Quantum free energy of two oscillators with a biquadratic coupling at T = 1

With ħ and Boltzmann's constant 1, H = (p_x² + p_y²)/2 + V on the whole plane, and V = 2x² + 2y² + (1/4)x²y². Bound F = −T ln Z, where Z = tr e^(−H/T).

Bounds are rounded outwards (lower ones down, upper ones up), and the gaps between them come from the printed numbers.

Take a Gaussian state centred at 0 with covariances [1/3, 0; 0, 1/3] in position and [4/3, 0; 0, 4/3] in momentum. By Wick, ⟨x²y²⟩ = 1/9, ⟨x²⟩ = 1/3 and ⟨y²⟩ = 1/3, so ⟨H⟩ = 4/3 + 1/36 + 2/3 + 2/3 = 97/36. The covariances' product has eigenvalues (n + ½)² = 4/9, 4/9, and those Bose occupations give the entropy S = Σ[(n + 1)ln(n + 1) − n ln n] ≈ 0.9569. Any state has ⟨H⟩ − TS ≥ F (Gibbs–Bogoliubov), so F ≤ 1.7376.

Oscillator states |n,m⟩ of frequencies 2 and 2 have ⟨H⟩ = (1/16)nm + (65/32)n + (65/32)m + 129/64, whose lowest values are 2.016, 4.047, 4.047, 6.078, 6.078, 6.141. By Peierls's inequality their Boltzmann factors sum to at most Z, so all those with n, m ≤ 17 together give F ≤ 1.7358.

From below, V = 2x² + 2y² + P with P = (1/4)(xy)² ≥ 0. Dropping P lowers every level, and leaves a harmonic well with floor 0 and ω² = 4, 4. The floor plus Σ T ln(2 sinh(ω/2T)), about 0.85459 + 0.85459, gives F ≥ 1.7091.

Golden–Thompson, tr e^(A+B) ≤ tr e^A e^B, puts F above its classical value: Z ≤ (T/2π) ∫e^(−V/T). The first factor is 0.159155, and interval arithmetic puts the integral at most 1.547864, so F ≥ 1.4010.

Jensen's inequality for paths about their centroid (Feynman–Hibbs) smears V with variance 1/(12T) = 1/12 into (1/4)x²y² + (97/48)x² + (97/48)y² + 193/576. The same formula then bounds Z from below, with an integral of at least 1.09597, so F ≤ 1.7463.

Now keep P, and let Π project on the harmonic well's states of few quanta. The levels of ΠHΠ bound F from above. Replacing P by the smaller PΠ(ΠPΠ)⁻¹ΠP (Bazley–Fox) bounds it from below, and changes only finitely many harmonic levels, so the rest sum exactly. Gaps are relative to the estimated mean energy above V's minimum, Δ ≈ 2.62.
quanta | states | F ≥ | F ≤ | gap/Δ | time
1 | 3 | 1.730 | 1.783 | 2.0% | <0.01 s
2 | 6 | 1.7339 | 1.7432 | 0.35% | <0.01 s
4 | 15 | 1.73481 | 1.73521 | 0.015% | <0.01 s
6 | 28 | 1.734856 | 1.734878 | 0.00084% | <0.01 s
8 | 45 | 1.7348586 | 1.7348598 | 4.6×10⁻⁵% | <0.01 s
12 | 91 | 1.7348587 | 1.7348588 | 3.8×10⁻⁶% | 0.03 s
With 15 states the first levels lie in [2.0152, 2.0153], [4.0451, 4.0455], [4.0451, 4.0455], [6.0454, 6.0462], [6.1028, 6.1033], [6.1336, 6.1345].

These are the bounds on F over a range of temperatures, with each simple method's parameters chosen anew.
T | harmonic: F ≥ | classical: F ≥ | 91 states | Gaussian: F ≤ | Peierls: F ≤ | Hibbs: F ≤
2 | 0.165 | 0.056 | [0.231, 0.232] | 0.244 | 0.236 | 0.234
1 | 1.709 | 1.401 | [1.734, 1.735] | 1.738 | 1.736 | 1.747
1/2 | 1.981 | 1.390 | [1.997, 1.998] | 2.001 | 1.999 | 2.074
1/4 | 1.999 | 1.040 | [2.015, 2.016] | 2.016 | 2.016 | 2.412